Foreseeing from small pieces where a 2-RDM bound needs help: one B–C σ bond and two C–H σ bonds of trimethylborane with its B–C4 bond stretched to 1.85 Å

Trimethylborane (C₃H₉B, SMILES CB(C)C, with its heavy atoms numbered from the left), with its B–C4 bond stretched from 1.58 to 1.85 Å. Bond lengths in Å: C4–H11, C4–H13 1.09. We keep 6 electrons in 6 localized RHF/cc-pVDZ orbitals, and freeze the other 26. Filled in the mean field: 1 = σ(C4–H11), 2 = σ(C4–H13), 3 = σ(B–C4). Empty: 4 = σ*(B–C4), 5 = σ*(C4–H13), 6 = σ*(C4–H11).

H = Σ h_pq E_pq + ½ Σ (pq|rs)(E_pq E_rs − δ_qr E_ps), where E_pq = a_p†a_q + b_p†b_q, and a and b annihilate up and down electrons. Our bounds are for this finite model, defined by these rounded integrals, with h_pq = h_qp, (pq|rs) = (qp|rs) = (rs|pq) and all others zero. Repulsion integrals under 15 were replaced by their mean field. All energies are in millihartree.
h11 = −2869, h22 = −2863, h33 = −2624, h44 = −1912, h55 = −2042, h66 = −2037, h12 = −149, h13 = −131, h14 = 48, h15 = −57, h16 = −324, h23 = −137, h24 = 46, h25 = −324, h26 = −56, h34 = 423, h35 = −20, h36 = −19, h45 = −26, h46 = −21, h56 = 40
(11|11) = 688, (11|22) = 403, (11|33) = 387, (11|44) = 371, (11|55) = 417, (11|66) = 630, (22|22) = 681, (22|33) = 389, (22|44) = 373, (22|55) = 626, (22|66) = 415, (33|33) = 590, (33|44) = 538, (33|55) = 399, (33|66) = 398, (44|44) = 539, (44|55) = 384, (44|66) = 383, (55|55) = 628, (55|66) = 430, (66|66) = 630
(12|12) = 17, (13|13) = 17, (14|14) = 16, (15|15) = 20, (16|16) = 152, (23|23) = 18, (24|24) = 16, (25|25) = 151, (26|26) = 20, (34|34) = 134, (35|35) = 20, (36|36) = 19, (45|45) = 18, (46|46) = 18, (56|56) = 22
(11|12) = 20, (11|13) = 19, (11|25) = 92, (11|26) = 28, (11|34) = −102, (11|35) = −17, (11|36) = 26, (11|45) = 24, (22|12) = 21, (22|15) = 29, (22|16) = 91, (22|23) = 20, (22|34) = −99, (22|35) = 27, (22|36) = −17, (22|46) = 25, (33|13) = 20, (33|14) = −24, (33|16) = 86, (33|23) = 21, (33|24) = −23, (33|25) = 85, (33|34) = −36, (33|56) = −23, (44|14) = −19, (44|16) = 86, (44|24) = −19, (44|25) = 85, (44|56) = −18, (55|15) = 21, (55|16) = 100, (55|34) = −109, (55|35) = 18, (55|46) = 20, (66|25) = 100, (66|26) = 20, (66|34) = −110, (66|36) = 18, (66|45) = 18
(12|15) = 16, (12|26) = 15, (13|14) = −15, (13|36) = 15, (15|56) = 18, (16|25) = 40, (16|34) = −42, (23|35) = 16, (25|34) = −42, (26|56) = 18, (35|45) = −17, (36|46) = −17

We want to raise a lower bound on the energy E of the lowest singlet. In a large molecule, trying every condition would be too slow. Can small pieces of it, as in the method of increments, tell us which to add? The variational 2-RDM (two-electron reduced density matrix) lower bound, or bootstrap, is a semidefinite program. Its unknowns are the one- and two-body moments (expectation values), and it minimizes ⟨H⟩ under conditions that the true state meets. The moments that it finds, the minimizer, need not be those of any state. They can be taken real, and averaged over spin rotations. We start with the sum rules ⟨N⟩ = 6, ⟨E_pq N⟩ = 6⟨E_pq⟩ and ⟨S²⟩ = 0, and with ⟨O†O⟩ ≥ 0 for every O that removes two electrons (the P condition), adds two (Q) or moves one (G). At each step we try several further conditions, and keep the cheapest that gains at least two thirds as much as the best.

For orbital 1, say, α1 = a1†a1, β1 = b1†b1, α1′ = 1 − α1, n1 = E11, and m1 = 2 − n1. A configuration lists the number of electrons in each orbital. The upper bound comes from a trial state, here the lowest singlet eigenvector, at −10191.026. Its main configurations, with their weights rounded down, are 222000 96.9%, 220200 1.0%, 202020 0.74%, 022002 0.74%, 211110 0.13%, 121101 0.13%. Numbers are computed in floating point unless they are called proved. Proved bounds are rounded outwards. Unproved energies and gains can be off by 1 in their last digit, as we round them so that they add up. Working uses the printed numbers, an expectation value given without working uses the unrounded moments, and a 0 may be a small number rounded.

We group each empty orbital with the filled one with which it has the largest exchange integral (pq|pq), which gives {1,6}, {2,5} and {3,4}. A piece is a few of these groups, with the other orbitals frozen at their mean-field occupations. P, Q and G are exact for two electrons or two holes, so the error starts with pairs of groups. We compare them with the lowest singlet of each such piece that has two to four empty orbitals.
piece | filled orbitals | largest integral that excites both | gap
{1,2,5,6} | σ(C4–H11) and σ(C4–H13) | (16|25) = 40 | 0.578
{1,3,4,6} | σ(C4–H11) and σ(B–C4) | (16|34) = −42 | 0.567
{2,3,4,5} | σ(C4–H13) and σ(B–C4) | (25|34) = −42 | 0.627
If these errors simply added, the whole bound's would be 1.772.

Step 1. P, Q and G give −10193.328, which leaves a gap of 2.302. We show a few of the moments, rounded, in units of 10⁻⁴. We mostly pick ones that differ a lot from the trial state's, or that a test below depends on.
moment | meaning | trial state | minimizer
m1m3 | holes in σ(C4–H11) times holes in σ(B–C4) | 21 | 96
m1n6 | holes in σ(C4–H11) times electrons in σ*(C4–H11) | 331 | 367
m2m3 | holes in σ(C4–H13) times holes in σ(B–C4) | 21 | 98
m3n5 | holes in σ(B–C4) times electrons in σ*(C4–H13) | 23 | 100
E31² | a pair from σ(C4–H11) to σ(B–C4) | 30 | 80
E52² | a pair from σ(C4–H13) to σ*(C4–H13) | −1738 | −1793
E61² | a pair from σ(C4–H11) to σ*(C4–H11) | −1736 | −1784
Against the trial state, the minimizer changes the terms of H that move no electrons by +3.15. Among the others, it saves most on moving a pair from σ(C4–H13) to σ*(C4–H13) (−0.84), then a pair from σ(C4–H11) to σ*(C4–H11) (−0.74), then a pair from σ(B–C4) to σ*(B–C4) (−0.50).
With K = n4 + n5 + n6 electrons excited, ⟨K(K − 1)⟩/⟨K⟩ would be 1 for double excitations alone. It is 1.05 in the trial state and 1.70 in the minimizer, whose excitations come in larger bunches.

To find the numbered tests, we scan thousands of simple inequalities at the minimizer, and pick a few that it breaks, favouring short ones with a large estimated gain.

Erdahl's T2 condition is ⟨O†O + OO†⟩ ≥ 0 for any sum O of products of a creator followed by two annihilators. The three-body terms cancel.
(1) This tests the amplitude for moving a pair from σ(C4–H11) to σ(B–C4) with the T2 operators u = a3†a1a6, v = b1†a1b4 and w = b1†b3a6, writing (u,v) for ⟨u†v + vu†⟩.
(u,u) = ⟨α1α3′α6 + α1′α3α6′⟩ = ⟨α1′ − α1′α3′ − α1′α6 + α3′α6⟩ = 98 − 23 − 96 + 24 = 3
(v,v) = ⟨α1β1′β4 + α1′β1β4′⟩ = ⟨α1′ − α1′β1′ − α1′β4 + β1′β4⟩ = 98 − 88 − 22 + 22 = 10
(w,w) = ⟨β1′β3α6 + β1β3′α6′⟩ = ⟨β3′ − β1′β3′ + β1′α6 − β3′α6⟩ = 130 − 23 + 87 − 24 = 170
(u,v) = ⟨a6†b1†b4a3⟩ = 4
(u,w) = ⟨a3†b3†b1a1⟩ = 40
(v,w) = ⟨−a6†b3†b4a1⟩ = 46
For O = 3u + 2v − w, (O,O) = 9(3) + 4(10) + 170 + 12(4) − 6(40) − 4(46) = −139, which is impossible. The trial state gives 55.

T1 is like T2, but for products of three annihilators.
(2) This tests the amplitude for moving a pair from σ(C4–H11) to σ(B–C4) with the T1 operators u = a1b1a6, v = a2b2a6 and w = a3b3a6.
(u,u) = ⟨α1β1α6 + α1′β1′α6′⟩ = ⟨α6 + α1′β1′ − α1′α6 − β1′α6⟩ = 98 + 88 − 96 − 87 = 3
(v,v) = ⟨α2β2α6 + α2′β2′α6′⟩ = ⟨α6 + α2′β2′ − α2′α6 − β2′α6⟩ = 98 + 88 − 19 − 19 = 148
(w,w) = ⟨α3β3α6 + α3′β3′α6′⟩ = ⟨α6 + α3′β3′ − α3′α6 − β3′α6⟩ = 98 + 118 − 24 − 24 = 168
(u,v) = ⟨a2†b2†b1a1⟩ = 37
(u,w) = ⟨a3†b3†b1a1⟩ = 40
(v,w) = ⟨a3†b3†b2a2⟩ = 40
For O = 7u − v − w, (O,O) = 49(3) + 148 + 168 − 14(37) − 14(40) + 2(40) = −535, which is impossible. The trial state gives 93.

Braces limit O to some orbitals. Doublet or quartet limits O to that spin. We can ask that a few orbitals have a positive reduced density matrix, with only the electron numbers and spins that the other orbitals can complete. Its higher moments are new unknowns, shared with any other condition on those orbitals.
A condition's cost is its number of Lagrange multipliers: one for an equation or inequality, and r(r + 1)/2 for each spin block with r rows, which makes 2034 for P, Q and G. Its gain is the rise in the bound when we add it and solve again. Its gain in its piece is defined in the same way, for the piece made of its own orbitals, with the conditions kept so far that lie there.
condition | cost | gain in its piece | gain
T1 on {1,2,5,6} | 220 | 0.551 | 0.431
T1 on {1,3,4,6} | 220 | 0.520 | 0.383
quartet T2 on {1,2,5,6} | 300 | 0.551 | 0.472
quartet T2 on {1,3,4,6} | 300 | 0.520 | 0.414
quartet T2 on {2,3,4,5} | 300 | 0.581 | 0.437
density matrix of {2,3,4,5} | 860 | 0.627 | 0.680
We keep quartet T2 on {1,2,5,6}, and the gap falls to 1.830.

Step 2. The unit is now 10⁻⁵.
moment | meaning | trial state | minimizer
m1m3 | holes in σ(C4–H11) times holes in σ(B–C4) | 206 | 883
m2m3 | holes in σ(C4–H13) times holes in σ(B–C4) | 210 | 910
m3n4 | holes in σ(B–C4) times electrons in σ*(B–C4) | 4592 | 4954
n4n5 | electrons in σ*(B–C4) times electrons in σ*(C4–H13) | 189 | 918
E52² | a pair from σ(C4–H13) to σ*(C4–H13) | −17376 | −17870
⟨K(K − 1)⟩/⟨K⟩ is 1.62, against 1.05 in the trial state.

The negative eigenvalues of the whole T1 matrix, over spin orbitals, add up to −6378 in those units, with most weight on products of the orbitals 234 (8%), 134 (8%), 256 (7%) and 156 (7%). Those of T2 add up to −29685, led by 5†34 (3%), 6†34 (3%), 3†25 (3%) and 4†25 (3%).

(3) This tests the amplitude for moving a pair from σ*(B–C4) to σ*(C4–H13) with the T1 operators u = a3a4b4, v = a3a5b5 and w = a3a6b6.
(u,u) = ⟨α3α4β4 + α3′α4′β4′⟩ = ⟨α3′ − α3′α4 − α3′β4 + α4β4⟩ = 1311 − 1294 − 1183 + 1197 = 31
(v,v) = ⟨α3α5β5 + α3′α5′β5′⟩ = ⟨α3′ − α3′α5 − α3′β5 + α5β5⟩ = 1311 − 246 − 224 + 861 = 1702
(w,w) = ⟨α3α6β6 + α3′α6′β6′⟩ = ⟨α3′ − α3′α6 − α3′β6 + α6β6⟩ = 1311 − 233 − 208 + 850 = 1720
(u,v) = ⟨a5†b5†b4a4⟩ = 385
(u,w) = ⟨a6†b6†b4a4⟩ = 382
(v,w) = ⟨a6†b6†b5a5⟩ = 188
For O = 7u − v − w, (O,O) = 49(31) + 1702 + 1720 − 14(385) − 14(382) + 2(188) = −5421, which is impossible. The trial state gives 1777.

(4) This tests the amplitude for moving a pair from σ(C4–H11) to σ(B–C4) with the T2 operators u = b1†a3a4 and v = b3†a1a4.
(u,u) = ⟨β1′α3α4 + β1α3′α4′⟩ = ⟨α3′ − β1′α3′ + β1′α4 − α3′α4⟩ = 1311 − 212 + 215 − 1294 = 20
(v,v) = ⟨α1β3′α4 + α1′β3α4′⟩ = ⟨α1′ − α1′β3′ − α1′α4 + β3′α4⟩ = 969 − 212 − 243 + 1183 = 1697
(u,v) = ⟨−a3†b3†b1a1⟩ = −373
For O = 6u + v, (O,O) = 36(20) + 1697 + 12(−373) = −2059, which is impossible. The trial state gives 935.

T2′ extends T2 by letting each of its two squares add its own single annihilators, on any of the same orbitals, to O.
condition | cost | gain in its piece | gain
quartet T2 on {2,3,4,5} | 300 | 0.581 | 0.334
density matrix of {1,2,5,6} | 860 | 0.027 | 0.306
density matrix of {1,3,4,6} | 860 | 0.567 | 0.534
density matrix of {2,3,4,5} | 860 | 0.627 | 0.574
T2′ on {1,3,4,6} | 2928 | 0.567 | 0.345
We keep the density matrix of {2,3,4,5}, and the gap falls to 1.256.

Step 3. The unit is now 10⁻⁴.
moment | meaning | trial state | minimizer
m1m3 | holes in σ(C4–H11) times holes in σ(B–C4) | 21 | 87
m1n6 | holes in σ(C4–H11) times electrons in σ*(C4–H11) | 331 | 355
n4n6 | electrons in σ*(B–C4) times electrons in σ*(C4–H11) | 19 | 84
E31² | a pair from σ(C4–H11) to σ(B–C4) | 30 | 78
E63² | a pair from σ(B–C4) to σ*(C4–H11) | −162 | −411
⟨K(K − 1)⟩/⟨K⟩ is 1.37, against 1.05 in the trial state.

(5) This tests the amplitude for moving a pair from σ(C4–H11) to σ(B–C4) with the T1 operators u = a1b1a6 and v = a3b3a6.
(u,u) = ⟨α1β1α6 + α1′β1′α6′⟩ = ⟨α6 + α1′β1′ − α1′α6 − β1′α6⟩ = 96 + 84 − 94 − 84 = 2
(v,v) = ⟨α3β3α6 + α3′β3′α6′⟩ = ⟨α6 + α3′β3′ − α3′α6 − β3′α6⟩ = 96 + 116 − 23 − 22 = 167
(u,v) = ⟨a3†b3†b1a1⟩ = 39
For O = 6u − v, (O,O) = 36(2) + 167 − 12(39) = −229, which is impossible. The trial state gives 98.

condition | cost | gain in its piece | gain
T1 on {1,3,4,6} | 220 | 0.520 | 0.313
T1 on {2,3,4,5} | 220 | 0.000 | 0.000
density matrix of {1,3,4,6} | 860 | 0.567 | 0.501
T2′ on {1,2,5,6} | 2928 | 0.027 | 0.043
T2′ on {1,3,4,6} | 2928 | 0.567 | 0.390
T2′ on {2,3,4,5} | 2928 | 0.000 | 0.000
We keep the density matrix of {1,3,4,6}, and the gap falls to 0.755.

In one more step we solve with 6 conditions, but the one that we would keep narrows the gap by only 8%. We stop without it.

At three of the three steps, a condition with the largest gain in its piece also gained most in the whole. But at one of those steps it shared that largest gain with one that did worse in the whole. These three additions cost 2020. Leaving out each addition in turn would lose 0.336, 0.541 and 0.501. For comparison, P, Q and G would leave 0.519 with all of T1 at a cost of 2695, or 0.039 with all of T2′ at a cost of 30201.

For the conditions that we kept, the Lagrange multipliers write H as a constant plus terms with nonnegative expectation values (a sum-of-squares certificate, too long to print). Rounding them and the trial state, checking in exact arithmetic and rounding the result outwards proves −10191.781 ≤ E ≤ −10191.025.
Evaluating the certificate in the trial state shows where the remaining gap is, rounded so as to add up: 0.034 in P, 0.083 in Q, 0.339 in G, 0.135 in quartet T2 on {1,2,5,6}, 0.086 in the density matrix of {2,3,4,5} and 0.078 in the density matrix of {1,3,4,6}.